Band minimum with Rashba spin–orbit coupling and a Zeeman term, in a rectangular lattice with plane group pg

A spin-½ particle in the infinite plane has H = p² + 0.3 p₁σy − 0.3 p₂σx + 0.05 σz + V, where p₁ and p₂ are the components of −i∇ along ∇x and across it (on the side of ∇y), and

V = −0.4 C₁ + 0.5 C₂ − 0.3 C₃
C₁ = cos x
C₂ = sin x sin y
C₃ = cos x sin 2y

The coordinates are the phases bᵢ·r of the cell's reciprocal basis, so ∇² = ∂x² + 0.5∂y², with energies in units of ħ²b₁²/2m. Reciprocal vectors G = (h, j) have integer entries, and |G|² = h² + 0.5j². Bound its least energy E₁ over all Bloch vectors. Γ is the point k = 0.

Bounds are rounded outwards (lower ones down, upper ones up), and squared distances are rounded up. Percentages come from the printed numbers.

Term by term V ≥ −(0.4×1 + 0.5×1 + 0.3×1) = −1.2, and subdividing the cell proves V ≥ v = −0.796. First bound E₀, the least energy of p² + V, whose eigenfunction is positive and so fully symmetric.

function | t = p² | mean square
f₁ = 1 | 0 | 1
f₂ = cos x | 1 | 1/2
f₃ = sin x sin y | 1.5 | 1/4
f₄ = sin 2y | 2 | 1/2
f₅ = cos x sin 2y | 3 | 1/4
f₆ = cos 2x | 4 | 1/2
f₇ = sin 2x sin y | 4.5 | 1/4
f₈ = cos 2x sin 2y | 6 | 1/4

C₁f₁ = f₂
C₂f₁ = f₃
C₃f₁ = f₅
Vf₁ = −0.4 f₂ + 0.5 f₃ − 0.3 f₅
C₁f₂ = (1/2) f₁ + (1/2) f₆
C₂f₂ = (1/2) f₇
C₃f₂ = (1/2) f₄ + (1/2) f₈
Vf₂ = −0.2 f₁ − 0.15 f₄ − 0.2 f₆ + 0.25 f₇ − 0.15 f₈

Orthogonal to f₁ and f₂, p² + V ≥ t + v ≥ 1.5 − 0.796 = 0.704. So E = −0.155 is a lower bound if the Schur complement of p² + V − E on f₁ and f₂ is nonnegative. Each other function lowers that by at most the product of its couplings over t + v − E, which leaves [[a, b], [b, c]], with
a = 0.155 − 0.0625/0.859 − 0.0225/2.359 ≥ 0.0727
c = 0.5775 − 0.01125/1.359 − 0.02/3.359 − 0.015625/3.859 − 0.005625/5.359 ≥ 0.5581
b = −0.2
As a > 0 and ac ≥ b², E₀ ≥ −0.155. From above, f₁ + u f₂ has energy (−0.4 u + 0.5 u²)/(1 + 0.5 u²), and u = 0.37 gives E₀ ≤ −0.074. More functions give −0.12073 ≤ E₀ ≤ −0.12072.

Without V the least energy is min [p² − √(0.09 p² + 0.0025)] = −0.05, so E₁ ≥ −0.8460. Multiplying the minimizing spinor plane wave by that eigenfunction gives E₁ ≤ E₀ − 0.05 ≤ −0.1707. Completing squares, H = (p₁ + 0.15σy)² + (p₂ − 0.15σx)² − 0.045 + 0.05σz + V. A gauge field, even a matrix one, can't bring the kinetic energy below that of the spinor's modulus, so this diamagnetic inequality gives E₁ ≥ E₀ − 0.045 − 0.05 ≥ −0.2158. Or give a share s of p² to the spin terms and the rest to V, and add the two parts' least energies. These rows include the best of s = 0.1, 0.2, …, 0.9:

s | spin part ≥ | lattice part ≥ | E₁ ≥
0.1 | −0.2278 | −0.1324 | −0.3602
0.3 | −0.0834 | −0.1631 | −0.2465
0.5 | −0.0589 | −0.2102 | −0.2691

V's symmetries, with the spin turned to match and time reversed for each reflection, leave 1/2 of the zone, a quadrilateral with corners X = (1/2, 0), X′ = (−1/2, 0), S = (1/2, 1/2) and S′ = (−1/2, 1/2). Keep 130 spinor waves, and use H ≥ p² − 0.3 |p| − 0.846 on the rest, with |p| ≥ |G| − max |k|, in a Schur complement at energy 0.4, to get a lower matrix. Cut the domain into cells, and let μ be the lower matrix's least eigenvalue at k, which is at most the lowest band there. For any point c, μ − |k − c|² is concave in k, so its least value at the corners bounds the whole cell. With rounded entries, eight triangles give E₁ ≥ −0.2161:

corners | μ there | c | squared distance to c | least difference
(0, 0), X′, (−1/4, 1/8) | −0.1781, −0.1148, −0.1572 | (−0.19, 0) | 0.0361, 0.0961, 0.0115 | −0.2142
(0, 0), (−1/4, 1/8), (0, 1/4) | −0.1781, −0.1572, −0.1694 | (−0.08, 0.09) | 0.0105, 0.0296, 0.0192 | −0.1886
(0, 1/4), X′, S′ | −0.1694, −0.1148, −0.0531 | (−0.2, 0.15) | 0.0450, 0.1013, 0.1513 | −0.2161
(0, 1/4), (0, 1/2), S′ | −0.1694, −0.1217, −0.0531 | (−0.15, 0.32) | 0.0250, 0.0387, 0.1387 | −0.1944
(0, 1/4), S, (0, 1/2) | −0.1694, −0.0531, −0.1217 | (0.15, 0.32) | 0.0250, 0.1387, 0.0387 | −0.1944
(1/4, 1/8), (0, 0), (0, 1/4) | −0.1572, −0.1781, −0.1694 | (0.08, 0.09) | 0.0296, 0.0105, 0.0192 | −0.1886
X, (0, 0), (1/4, 1/8) | −0.1148, −0.1781, −0.1572 | (0.19, 0) | 0.0961, 0.0361, 0.0115 | −0.2142
X, S, (0, 1/4) | −0.1148, −0.0531, −0.1694 | (0.2, 0.15) | 0.1013, 0.1513, 0.0450 | −0.2161

Ritz's value at Γ gives E₁ ≤ −0.178095. The slack is the distance to the best upper bound, as a share of E₀ − E₁ ≈ 0.0574. Now bisect the worst cell repeatedly, each half keeping its parent's bound if that is better. Here the corner values and distances aren't rounded.

method | E₁ ≥ | slack | time
diamagnetic | −0.2158 | 66% | –
sharing, s = 0.3 | −0.2465 | 119% | –
two triangles | −0.3728 | 339% | 40 ms
eight triangles | −0.2151 | 64% | 0.2 s
30 triangles | −0.1810 | 5.1% | 0.9 s
120 triangles | −0.178098 | 0.0052% | 3.6 s

So −0.178098 ≤ E₁ ≤ −0.178095. The spin terms gain between 1.14 and 1.15 times what they do without V. At other couplings:

spin–orbit terms times | E₀ − E₁ | without V | a near-best k
0.5 | [0.0517, 0.0518] | 0.0500 | (0, 0)
1 | [0.0573, 0.0574] | 0.0500 | (0, 0)
1.5 | [0.0782, 0.0783] | 0.0630 | (0, 0.27)